Is there a gap in a qutrit chain with the moves 02 ↔ 20 and 12 ↔ 21?

Each site of an infinite chain has the states |0⟩, |1⟩, |2⟩, and H = Σhᵢ, where hᵢ acts on 2 consecutive sites as P₁ + P₂ + (1/2)P₃, with orthogonal projectors on
P₁: 3|02⟩ − 2|20⟩
P₂: |12⟩ − |21⟩
P₃: the span of |01⟩, |11⟩, |22⟩
Bound Δ, the infimum of the positive spectrum over all finite defects and domain walls between zero-energy states.

All bounds are rounded outwards (lower ones down, upper ones up). The percentage width comes from the printed bounds, as does the percentage after “at least”, which is rounded down.

The moves conserve the counts N(1) and N(2). Up to period 3, the repeating pattern on which no term acts is 0.

Upper bounds. H maps a finite defect in such patterns only to other shapes and positions of it, and any positive level among these is at least Δ (z is the Bloch phase per step, tried at ±1). A search of hundreds of defects for low levels gave these examples:
- …000 1 000… cannot move. On it H = 1/2.
- …000 2 000… only hops, in steps of 1. On it 13H = 13 − 6z − 6z⁻¹. At z = 1 this is 1/13.

On 3 sites, h₁+h₂ splits the strings on which it acts into connected classes:
001 (and 3 more with this spectrum): 1/2
002 020 200: [[9,−6,0], [−6,13,−6], [0,−6,4]]/13, eigenvalues 0, 7/13, 19/13
011 (and 2 more with this spectrum): 1
012 021 201: [[26,−13,0], [−13,31,−12], [0,−12,21]]/26, characteristic polynomial 104x³ − 312x² + 260x − 57, eigenvalues 0.347, 0.902, 1.75
022 202 220: [[31,−12,0], [−12,26,−12], [0,−12,21]]/26, characteristic polynomial (x − 1)(676x² − 1352x + 363), eigenvalues (26 − √313)/26, 1, (26 + √313)/26
102 120 210: [[18,−12,0], [−12,21,−13], [0,−13,13]]/26, characteristic polynomial x(13x² − 26x + 11), eigenvalues 0, (13 − √26)/13, (13 + √26)/13
112 121 211 (and 1 more with this spectrum): [[2,−1,0], [−1,2,−1], [0,−1,2]]/2, characteristic polynomial (x − 1)(2x² − 4x + 1), eigenvalues (2 − √2)/2, 1, (2 + √2)/2

A short certificate, checked exactly, is M = 0.35{h₁,h₂} + 0.65{h₂,h₃} + {h₁,h₃} + ΣᵢΣ_P aᵢ(P) g(P) Pᵢ ≥ 0, where h = Σg(P) P:
projector | g | a₁, a₂, a₃ | g − Σa
P₁ | 1 | 0.15, 0.45, 0.33 | 0.07
P₂ | 1 | 0.4, 0.7, −0.17 | 0.07
P₃ | 1/2 | 0.15, 0.2, 0.08 | 0.07
The anticommutators have total weight 1 at each distance up to 2, as in H², and farther terms commute and have products ≥ 0. So the translates of M add up to at most H² − 0.07H, and Δ ≥ 0.07.

Lower bounds. Let εₘ be the least nonzero level of m consecutive terms with open ends. Terms more than 1 apart commute, so their products are ≥ 0, and ‖h‖ ≤ 1. Squaring the block and adding its translates, as Knabe did, then gives Δ ≥ (mεₘ − 1)/(m − 1), which no length below makes positive. Gosset and Mozgunov's weights j(m + 1 − j) on the terms give (ε₇ − 1/12) at m = 7. More flexibly, a semidefinite program makes Σᵢⱼhᵢhⱼ/(m − |i − j|) − γΣhᵢ/m + Y⊗1 − 1⊗Y ≥ 0 on the block, where Y acts on the excited states of m − 1 terms, within each class of strings that they connect. Over all translates Y cancels and only distant products are missing, so H² ≥ γH and Δ ≥ γ.
m | largest matrix | εₘ ≥ | in the class of | Gosset–Mozgunov | unknowns in Y | γ | seconds
2 | 3 | 0.2928 | 112 | none | 5 | none | 0.03
3 | 6 | 0.2158 | 1022 | none | 37 | 0.0769230 | 0.1
4 | 10 | 0.1758 | 10022 | none | – | not run | 0.06
5 | 20 | 0.1517 | 100022 | 0.00967 | – | not run | 0.1
6 | 35 | 0.1356 | 1000022 | 0.0295 | – | not run | 0.3
7 | 70 | 0.1243 | 10000022 | 0.0409 | – | not run | 0.8

What mattered at m = 3. Each version of that inequality is limited by a worst block state (uncertified), whose products at distance 0, 1, … add up to about the best γ, in units of its energy. With Y = 0 it has 30, 52, 18% of its energy on successive terms, whereas Y forces equal shares.
version | % of its energy in the leading parts of h | products by distance | γ
Y = 0 | P₃: 70, P₂: 17, P₁: 13 | 0.6495, −0.6417, 0.0008 | 0.00856
no products beyond distance 1 | P₃: 80, P₂: 20 | 0.600, −0.600 | none
full | P₁: 100 | 1.0000, −0.9231, ≈0 | 0.0769230

So 0.0769230 ≤ Δ ≤ 1/13, a width of under 0.001% of the upper bound. The level ε₇ exceeds Δ by at least 61%.